Stark shift of succinic anhydride at 3 kV/cm

Treat succinic anhydride (SMILES O=C1CCC(=O)O1) as a rigid rotor with principal axes a, b and c, ignoring nuclear spin. Its calculated dipole (B3LYP/def2-SVPD) is 4.57 D along the b axis. With no angular momentum about the field, a state is a function of the field's direction n = (x, y, z) in the frame (a, b, c). In GHz, with its rounded rotational constants, a coupling of 0.5034 per D·kV/cm and L = −i n×∇ on the unit sphere,

H = 5.92 L_x² + 2.35 L_y² + 1.72 L_z² − 6.9y.

Bound its lowest eigenvalue E, and how well 3 kV/cm orients the dipole. All claims are about this model, not about experiment.

Bounds, including derived ones and any figure marked "at least", are rounded outwards (lower ones down, upper ones up). Gaps and percentages come from the printed bounds.

The field term alone gives E ≥ −6.9. To use the kinetic energy, take Barta's bound E ≥ min Hψ/ψ with ψ = exp(k·n). The linear part of this local energy is (7.64k_y − 6.9)y, when k_x = k_z = 0, and the rest is −5.92(n×k)_x² − 2.35(n×k)_y² − 1.72(n×k)_z². Cancelling the linear part, with k ≈ (0, 0.903, 0), proves E ≥ −4.83. The better choice k = (0, 0.6, 0) has

Hψ/ψ ≈ −2.316y − 0.6192x² − 2.1312z².

Add 2.132(x² + y² + z² − 1), which is zero, and complete the squares:

1.513x² + 2.132(y − 0.5432)² + 0.0008z² − 2.761.

Done in exact fractions, this gives E ≥ −2.761.

From above, k = (0, 0.78, 0) has |⟨n⟩| = coth 2|k| − 1/(2|k|) = 0.451369, with |k| = 0.780000, and energy (0.451369/0.780000)(3.82·0.78² − 6.9·0.78). Hence E ≤ −1.769.

For a convergent ladder, keep the spherical harmonics up to J, and within the rest replace the field term by its minimum, −6.9. That lowers H and leaves only shell J + 1 coupled; higher shells lie above 1.72(J + 2)(J + 3) − 6.9. At J = 0 the coupled levels solve E = −6.9²/[3(0.740 − E)], the rest of shell 1 lies at −2.830 and 1.370, and the bound is the least of all these.

J | lower | Ritz (upper) | gap/|E| | time
0 | −3.7 | 0 | 206% | 5 ms
1 | −1.86 | −1.69 | 9.5% | 5 ms
2 | −1.7950 | −1.7926 | 0.13% | 6 ms
3 | −1.794409 | −1.794392 | 0.00095% | 5 ms
4 | −1.7944061 | −1.7944060 | 5.6×10⁻⁶% | 7 ms

So the exponentials miss E by 54% from below and 1.4% from above, and the ladder passes them at J = 1 and J = 2. Second-order perturbation theory, −(6.9²/7.64)/3 = −2.077, is too low by at least 0.28. Harmonic libration about the field, with quanta 4.872 and 9.039, gives half their sum less 6.9, or 0.056, too high by at least 1.8.

E is concave in the field, and its slope against the relative field is −6.9⟨cos⟩, for the angle between dipole and field. At 2.97 and 3.03 kV/cm it is at least −1.76281 and −1.8262, against at most −1.7944 midway. So (−1.76281 + 1.7944)/0.01 ≤ 6.9⟨cos⟩ ≤ (−1.7944 + 1.8262)/0.01, and for succinic anhydride ⟨cos⟩ lies in [0.4578, 0.4609]. The next eigenvalue of this H, 4.07 above E without a field, lies in [3.241285, 3.241288] by the last row's matrices, which is 5.03569 to 5.03570 above it.

Gaps and ratios use the printed bounds unless stated. Intermediate decimals and uncertified values are each rounded from full precision, but the libration estimate uses the printed ones. The comparisons with E use the table's best bounds, which are tighter than the worked exponentials'.